The Neumann gap of a polyomino of 19 squares

· · A · B · · · ·
· · C D E · · · ·
· F G H I J K L M
N O P Q · R · · ·
· S · · · · · · ·

With ∂ψ/∂n = 0 on the boundary of these 19 unit squares, the continuum −∇² has λ₁ = 0. Bound λ₂. Does the Payne–Weinberger bound for convex regions survive?

Bounds are rounded outwards (lower ones down, upper ones up). Widths come from the printed bounds.

Let m be the mean of ψ on a square. Over adjacent pairs, Σ(m − m′)² ≤ ∫|∇ψ|², and the variance within the squares is at most ∫|∇ψ|²/π². Adding the variances between and within them gives 1/λ₂ ≤ 1/a + 1/π², where a is the gap of the squares' graph Laplacian.

Dropping CG, EI, OP and PQ leaves a tree. Join every pair of squares by its path. By Cauchy–Schwarz, 19/a is at most the largest total length of the paths through one link.

link | smaller side | sizes | each side's summed distances to it | total length
HI | IJKLMR | 6, 13 | 12, 28 | 6×13 + 13×12 + 6×28 = 402
GH | FGNOPS | 6, 13 | 10, 30 | 6×13 + 13×10 + 6×30 = 388
IJ | JKLMR | 5, 14 | 7, 41 | 5×14 + 14×7 + 5×41 = 373
DH | ABCDE | 5, 14 | 6, 35 | 5×14 + 14×6 + 5×35 = 329
FG | FNOS | 4, 15 | 5, 44 | 4×15 + 15×5 + 4×44 = 311
JK | KLM | 3, 16 | 3, 56 | 3×16 + 16×3 + 3×56 = 264
FO | NOS | 3, 16 | 2, 59 | 3×16 + 16×2 + 3×59 = 257
KL | LM | 2, 17 | 1, 72 | 2×17 + 17×1 + 2×72 = 195
CD | AC | 2, 17 | 1, 52 | 2×17 + 17×1 + 2×52 = 155
DE | BE | 2, 17 | 1, 52 | 2×17 + 17×1 + 2×52 = 155
LM | M | 1, 18 | 0, 89 | 18 + 89 = 107
NO | N | 1, 18 | 0, 76 | 18 + 76 = 94
OS | S | 1, 18 | 0, 76 | 18 + 76 = 94
AC | A | 1, 18 | 0, 69 | 18 + 69 = 87
BE | B | 1, 18 | 0, 69 | 18 + 69 = 87
JR | R | 1, 18 | 0, 61 | 18 + 61 = 79
GP | P | 1, 18 | 0, 52 | 18 + 52 = 70
HQ | Q | 1, 18 | 0, 45 | 18 + 45 = 63

So a ≥ 19/402 and λ₂ ≥ 0.0470. The full Laplacian has the diagonal (1, 1, 3, 3, 3, 2, 4, 4, 3, 3, 2, 2, 1, 1, 4, 3, 2, 1, 1). With 0.101 taken off it, the pivots are 0.899, 0.899, 1.79, 2.34, 1.36, 1.90, 2.64, 2.68, 1.42, 2.19, 1.44, 1.21, 0.070, 0.899, 2.08, 1.41, −0.738, 1.05, 0.012. Only Q's is negative, so a > 0.101 and λ₂ ≥ 0.0999. From above, try a bilinear ψ with these corner values:

 ·  · −5 −5 −1 −1  ·  ·  ·  ·
 ·  · −5 −4 −1 −1  ·  ·  ·  ·
 · −8 −6 −4 −1  3 11 16 20 21
−9 −8 −7 −5 −2  6 10 16 20 21
−9 −9 −8 −6 −5  9  8  ·  ·  ·
 · −9 −9  ·  ·  ·  ·  ·  ·  ·

Summed from A to S, ∫|∇ψ|² = (4 + 0 + 16 + 54 + 64 + 16 + 30 + 60 + 238 + 238 + 184 + 96 + 6 + 4 + 12 + 30 + 52 + 40 + 4)/6 = 574/3, ∫ψ² = (814 + 36 + 820 + 252 + 28 + 1900 + 1104 + 354 + 196 + 2140 + 6412 + 11712 + 15132 + 2758 + 2310 + 1536 + 754 + 2464 + 2758)/36 = 13370/9 and ∫ψ = 15/4. Without its mean, ψ gives λ₂ ≤ 0.129. On triangles of diameter h, Crouzeix–Raviart elements with Liu's correction, and conforming linear ones, give these lower and upper bounds:

h | edges | lower | upper | width/upper | time
1 | 130 | 0.106 | 0.131 | 19% | 10 ms
1/2 | 488 | 0.1136 | 0.1236 | 8.1% | 20 ms
1/4 | 1888 | 0.1165 | 0.1206 | 3.4% | 40 ms
1/8 | 7424 | 0.1177 | 0.1194 | 1.4% | 0.3 s (also bounding λ₃ to λ₆)

The farthest corners are 9 apart across and 2 in height. For a convex region, Payne and Weinberger would give λ₂ ≥ π²/85 = 0.116. Here it happens to hold, since λ₂ ≥ 0.1177.